Lower bounds from smaller clusters, for charges (+4, −1, −1, −2) of masses (∞, 1, 1, 1)

Four point charges move in continuous three-dimensional space, with H = Σ pᵢ²/2mᵢ + Σᵢ<ⱼ qᵢqⱼ/rᵢⱼ and ħ = 1. Particles 1 to 4 have charges +4, −1, −1, −2 and masses ∞, 1, 1, 1. E is the bottom of the spectrum, with identical particles symmetric in space. Labels such as 12 name groups of particles. Bound E by splitting H.

Bounds are rounded outwards (lower ones down, upper ones up). Gaps, and percentages of them, come from the printed numbers.

If H is split into pieces, E is at least the sum of their ground energies. An attraction −g/r with kinetic energy νk²/2, where the momentum k is conjugate to the separation, has the ground energy −g²/(2ν). An isolated pair has ν = 1/mᵢ + 1/mⱼ:
attracting pairs | g | ν | energy alone
12, 13 | 4 | 1 | −8
14 | 8 | 1 | −32

Drop the repulsions (23, 24, 34) and divide each particle's kinetic energy equally among its attractions. Rounded down, the pairs get ν₁₂ = ν₁₃ = ν₁₄ = 1, so E ≥ −½[2 × 16/1 + 64/1] = −48.00. Letting each k mix in the other particles' momenta was found to gain under 2%.

A triple can also keep part of a repulsion. Each takes a positive part of the kinetic form, which fixes its three ν (rounded here, with their shares of the isolated values; the rest of each is spent in triples that lack that pair). Its energy is at least inf (hφ)/φ for its Hamiltonian h and any φ > 0 (Barta). Here log φ is a polynomial of 255 terms in compactified distances, and Bernstein expansions verify the infimum. With optimized shares:
123: potential −1.24/r₁₂ − 1.24/r₁₃ + 1/r₂₃, with ν₁₂ = 0.4189 (42%), ν₁₃ = 0.4189 (42%), ν₂₃ = 0.7373 (37%). Its pair 12 alone would have −1.835, and the triple is above −2.179.
124 (and likewise 134): potential −2.76/r₁₂ − 4/r₁₄ + 2/r₂₄, with ν₁₂ = 0.5775 (58%), ν₁₄ = 0.5000 (50%), ν₂₄ = 0.9972 (50%). Its pair 14 alone would have −16.00, and the triple is above −16.871.
So E ≥ −2.179 − 2 × 16.871 ≥ −35.93.

From above, 200 correlated Gaussians give E ≤ −35.60, in ball arithmetic. Relative to that energy:
pieces | E ≥ | gap | seconds
pairs, equal shares | −48.00 | 35% | –
triples | −35.93 | 0.93% | 28
Thus −35.93 ≤ E ≤ −35.60, from the row for triples. Triples close 97% of the gap that pairs leave.

The rest is uncertified. The triples' own trial energies add up to −35.73, so up to about 61% of their gap comes from bounding them, and the rest from the splitting. With the repulsions dropped, the best triples would give about −48.0. In the Gaussian state the repulsion is 1.18 (23) and 7.56 (24, 34), or 70% of the pairs' gap of 12.40. Each triple's mean in that state exceeds its bound. The last column is the loss, relative to |E|, of the best splitting without that triple and its copies.
triple | mean | excess, over all copies | loss without it
123 | −2.124 | 0.055 | 3.6%
124 (×2) | −16.741 | 0.260 | 28%

The relaxations' optimal ⟨1/r⟩, beside the Gaussian state's:
pairs | coupling | triples' optimum | Gaussians
12, 13 | −4 | 2.2 | 2.17
14 | −8 | 7.8 | 7.82
23 | +1 | 1.1 | 1.18
24, 34 | +2 | 1.9 | 1.89